Lowest level of a polyomino of 14 squares with repulsive and attractive walls

· · A B ·
C D E F G
H I J · ·
K L · · ·
M N · · ·

In the union of these 14 unit squares, a particle has the energy ∫|∇ψ|² + ∮αψ², so that ∂ψ/∂n + αψ = 0 on the boundary. Here α = −1 along the bottom of MN, the right of B and the right of G; and α = 5 on every other wall. Bound the lowest eigenvalue λ, in the continuum, and decide its sign. How does λ respond to a change of one wall?

Bounds are rounded outwards (lower ones down, upper ones up). Gaps come from the printed numbers.

A constant ψ gives λ ≤ (5×16 − 1×4)/14 = 38/7. Along a straight run of squares, the energy per unit probability is at least the lowest level of an interval with the same length and end coefficients.

direction | runs | length | α at the ends | level ≥
along x | AB | 2 | −1, 5 | −0.9465
along x | CDEFG | 5 | −1, 5 | −0.9999
along x | HIJ | 3 | 5, 5 | 0.8560
along x | KL, MN | 2 | 5, 5 | 1.7261
along y | AEJ | 3 | 5, 5 | 0.8560
along y | BF | 2 | 5, 5 | 1.7261
along y | CHKM, DILN | 4 | −1, 5 | −0.9992
along y | G | 1 | 5, 5 | 5.2187

No square's two runs are cheaper than C's, so slicing gives λ ≥ −1.9991.

From above, try a piecewise bilinear ψ with these corner values:

 ·  ·  0  0  0  ·
 0  0  0  0  0  0
 0  1  1  0  0  0
 1  3  1  0  ·  ·
 2  7  2  ·  ·  ·
 5 20  5  ·  ·  ·

Summed over A to N, ∫|∇ψ|² = (0 + 0 + 4 + 6 + 4 + 0 + 0 + 28 + 16 + 6 + 120 + 120 + 1084 + 1084)/6 = 412 and ∫ψ² = (0 + 0 + 4 + 12 + 4 + 0 + 0 + 70 + 88 + 12 + 438 + 438 + 3118 + 3118)/36 = 1217/6. The integral of ψ² is 350 where α = −1 and 94/3 where α = 5. So λ ≤ 1312/1217 ≤ 1.079.

Hersch's method gives each shared edge its own number p, and adds p∫ψ² over that edge to the energy on one side and −p∫ψ² on the other, which changes nothing in total. Each square then separates into intervals with these Robin coefficients at their ends (α at walls), and λ is at least the lowest square's level. The table gives each interval's two coefficients and its ground state, with rounded constants and coordinates measured within the square, and adds up the exact levels, each rounded down.

square | x ends: ground state | y ends: ground state | level ≥
A | (5, 0.11): sin(1.38x + 0.27) | (−1.261, 5): sinh(1.09(1−y) + 0.22) | 1.9067 − 1.1894 = 0.7173
B | (−0.11, −1): cosh(1.23x − 0.090) | (0.32, 5): sin(1.49(1−y) + 0.29) | −1.5093 + 2.2262 = 0.7169
C | (5, −0.31): sin(1.08x + 0.21) | (−1.004, 5): sinh(0.668(1−y) + 0.13) | 1.1630 − 0.4464 = 0.7166
D | (0.31, 0.227): cos(0.716x − 0.41) | (−0.75, 5): sin(0.453(1−y) + 0.090) | 0.5123 + 0.2052 = 0.7175
E | (−0.227, 0.858): cos(0.599x + 0.36) | (−0.35, 1.261): sin(0.598(1−y) + 0.44) | 0.3588 + 0.3581 = 0.7169
F | (−0.858, 1.959): sinh(0.654(1−x) + 0.35) | (5, −0.32): sin(1.07y + 0.21) | −0.4273 + 1.1434 = 0.7161
G | (−1.959, −1): cosh(2.12(1−x) − 0.51) | (5, 5): sin(2.28y + 0.43) | −4.5028 + 5.2187 = 0.7159
H | (5, −0.133): sin(1.22x + 0.24) | (−0.902, 1.004): sinh(0.882(1−y) + 1.4) | 1.4948 − 0.7785 = 0.7163
I | (0.133, 1.376): cos(1.05x − 0.13) | (−0.652, 0.75): sinh(0.616(1−y) + 1.2) | 1.0958 − 0.3790 = 0.7168
J | (−1.376, 5): sinh(1.25(1−x) + 0.25) | (5, 0.35): sin(1.51y + 0.29) | −1.5512 + 2.2693 = 0.7181
K | (5, −0.028): sin(1.30x + 0.25) | (−0.969, 0.902): cosh(0.980(1−y) + 1.6) | 1.6786 − 0.9613 = 0.7173
L | (0.028, 5): sin(1.33(1−x) + 0.26) | (−0.97, 0.652): cosh(1.03(1−y) + 0.75) | 1.7730 − 1.0552 = 0.7178
M | (5, 0): cos(1.31(1−x)) | (−1, 0.969): cosh(1.00(1−y) + 2.0) | 1.7261 − 1.0098 = 0.7163
N | (0, 5): cos(1.31x) | (−1, 0.97): cosh(1.00(1−y) + 2.0) | 1.7261 − 1.0095 = 0.7166

Hence λ ≥ 0.7159, set by G. Subdividing tightens this. Each row below uses the optimal p on its grid for the lower bound, and Rayleigh–Ritz with piecewise biquadratic functions for the upper one. The best trial state's kinetic energy is 2.15. Graded parts grow as 1:3:5:… from both ends.

parts per side | numbers p | functions | lower | upper | gap/kinetic energy | time
1 | 18 | 77 | 0.7166 | 0.7261 | 0.44% | 9 ms
2 equal | 92 | 265 | 0.7190 | 0.7208 | 0.084% | 20 ms
4 graded | 408 | 977 | 0.71987 | 0.72032 | 0.021% | 60 ms
8 graded | 1712 | 3745 | 0.72012 | 0.72023 | 0.0051% | 0.2 s
16 graded | 7008 | 14657 | 0.720189 | 0.720215 | 0.0012% | 0.9 s

The attraction is too weak to pull λ below zero, which the printed certificate is the first to prove.

With a single wall changed, the same two methods give these enclosures of λ, for seven of the twelve walls.

wall | α | lower | upper
right of B | −1 → 0 | 0.7202 | 0.7203
bottom of MN | −1 → 0 | 1.629 | 1.632
right of G | −1 → 0 | 0.7201 | 0.7203
bottom of FG | 5 → 0 | 0.5474 | 0.5495
bottom of J | 5 → 0 | 0.7145 | 0.7146
right of J | 5 → 0 | 0.7189 | 0.7191
top of G | 5 → 0 | 0.7154 | 0.7156